An organic radical with 4 nuclei, in a field

An electron spin 1/2 has H = 90 Sᶻ + Σ A S·I (model values, MHz) with 2 × ²H (I = 1, A = 15), 1 × ¹H (I = 1/2, A = 2) and 1 × ³¹P (I = 1/2, A = −24). Bound the lowest energy E at M = Sᶻ + Σ Iᶻ = −3/2, 1/2 and 3/2.

Bounds are rounded outwards (lower ones down, upper ones up), and the pieces' minima and the coefficients in Hψ/ψ are rounded down. Gains and percentages come from the printed bounds.

A star of bonds has no sign problem, so by Perron–Frobenius each group's total spin K is maximal in the lowest state, K = (2, 1/2, 1/2). Give each a piece A S·K + βSᶻ − μm, with m = Sᶻ + Kᶻ. These sum to H − μM if Σβ = 90 + 2μ, and then E ≥ μM + the sum of their minima. Their lower Breit–Rabi levels are −A/4 − μm − ½√(A²(K+½)² + 2Aβm + β²), or AK/2 ± β/2 − μm in the stretched states m = ±(K+½). With μ = 0, β = (83, 7, 0) gives E ≥ −58.592 − 4.141 − 6.000 = −68.733 at every M.

Barta's bound is E ≥ min Hψ/ψ for any ψ > 0, with the off-diagonal elements made negative. View a group as 2K qubits with n up, and take ψ = Π zⁿ. To the diagonal energy, flip-flops add −Σ|A|z(2K − n)/2 with the electron up, and −Σ|A|n/(2z) with it down.

M = −3/2. The basis state Sᶻ = −1/2, Kᶻ = (0, −1/2, −1/2) gives E ≤ −(90 − 2×1/2 + 24×1/2)/2 = −50.5. With μ = −8.2 the minima are:
  A = 15, β = 93.6, at m = −1/2: −3.75 − 4.1 − ½√(37.5² − 1404 + 93.6²) ≥ −54.657
  A = 2, β = −7, at m = −1 (stretched): 0.5 + 3.5 − 8.2 ≥ −4.200
  A = −24, β = −13, at m = −1 (stretched): −6 + 6.5 − 8.2 ≥ −7.700
So E ≥ −54.657 − 4.200 − 7.700 + 12.3 = −54.257. With z = (2.65, 0.107, 1), Hψ/ψ is at least:
  electron up, Σn = 1: −56.107 + 27.375n₁ + 1.107n₂, least at (0, 0, 1): −56.107
  electron down, Σn = 2: −35.5 − 10.331n₁ − 10.346n₂, least at (1, 1, 0): −56.177
So E ≥ −56.177 by Barta. Diagonalizing 7 states certifies [−54.2484, −54.2483], with ⟨Kᶻ⟩ ≈ (−0.05, −0.50, −0.49).

M = 1/2. The basis state Sᶻ = −1/2, Kᶻ = (2, −1/2, −1/2) gives E ≤ −(90 + 15×2 − 2×1/2 + 24×1/2)/2 = −65.5. With μ = −6 the minima are:
  A = 15, β = 92.8, at m = 3/2: −3.75 + 9 − ½√(37.5² + 4176 + 92.8²) ≥ −54.320
  A = 2, β = −4.8, at m = −1 (stretched): 0.5 + 2.4 − 6 ≥ −3.100
  A = −24, β = −10, at m = −1 (stretched): −6 + 5 − 6 ≥ −7.000
So E ≥ −54.320 − 3.100 − 7.000 − 3 = −67.42. With z = (4.6, 1, 1), Hψ/ψ is at least:
  electron up, Σn = 3: −115.5 + 42n₁ + 2n₂, least at (1, 1, 1): −71.5
  electron down, Σn = 4: −35.5 − 9.131n₁ − 2n₂, least at (4, 0, 0): −72.024
So E ≥ −72.024 by Barta. Diagonalizing 8 states certifies [−67.41766, −67.41765], with ⟨Kᶻ⟩ ≈ (1.98, −0.50, −0.49).

M = 3/2. The basis state Sᶻ = −1/2, Kᶻ = (2, 1/2, −1/2) gives E ≤ −(90 + 15×2 + 2×1/2 + 24×1/2)/2 = −66.5. With μ = 0 the minima are:
  A = 15, β = 83, at m = 3/2: −3.75 − ½√(37.5² + 3735 + 83²) ≥ −58.592
  A = 2, β = 7, at m = 0: −0.5 − ½√(2² + 7²) ≥ −4.141
  A = −24, β = 0, at m = −1 (stretched): −6 + 0 ≥ −6.000
So E ≥ −58.592 − 4.141 − 6.000 = −68.733. With z = (7.34, 61.6, 1), Hψ/ψ is at least:
  electron up, Σn = 4: −258.3 + 62.55n₁ + 62.6n₂, least at (3, 0, 1): −70.65
  electron down, Σn = 5: −35.5 − 8.522n₁ − 1.017n₂, least at (4, 1, 0): −70.605
So E ≥ −70.65 by Barta. Diagonalizing 7 states certifies [−68.39113, −68.39112], with ⟨Kᶻ⟩ ≈ (1.98, 0.50, −0.49).

Each bound's distance from the upper end of E's enclosure, relative to that end's gain below the basis state. The last two bounds optimize a log ψ that is quadratic in the n's:
M | gain | pieces | Barta | quadratic, lower | quadratic, upper
−3/2 | 3.7483 | 0.23% | 51% | −54.2484 (<0.01%) | −54.2483 (<0.01%)
1/2 | 1.91765 | 0.12% | 240% | −67.41766 (<0.01%) | −67.41764 (<0.01%)
3/2 | 1.89112 | 18% | 119% | −68.39113 (<0.01%) | −68.39112 (<0.01%)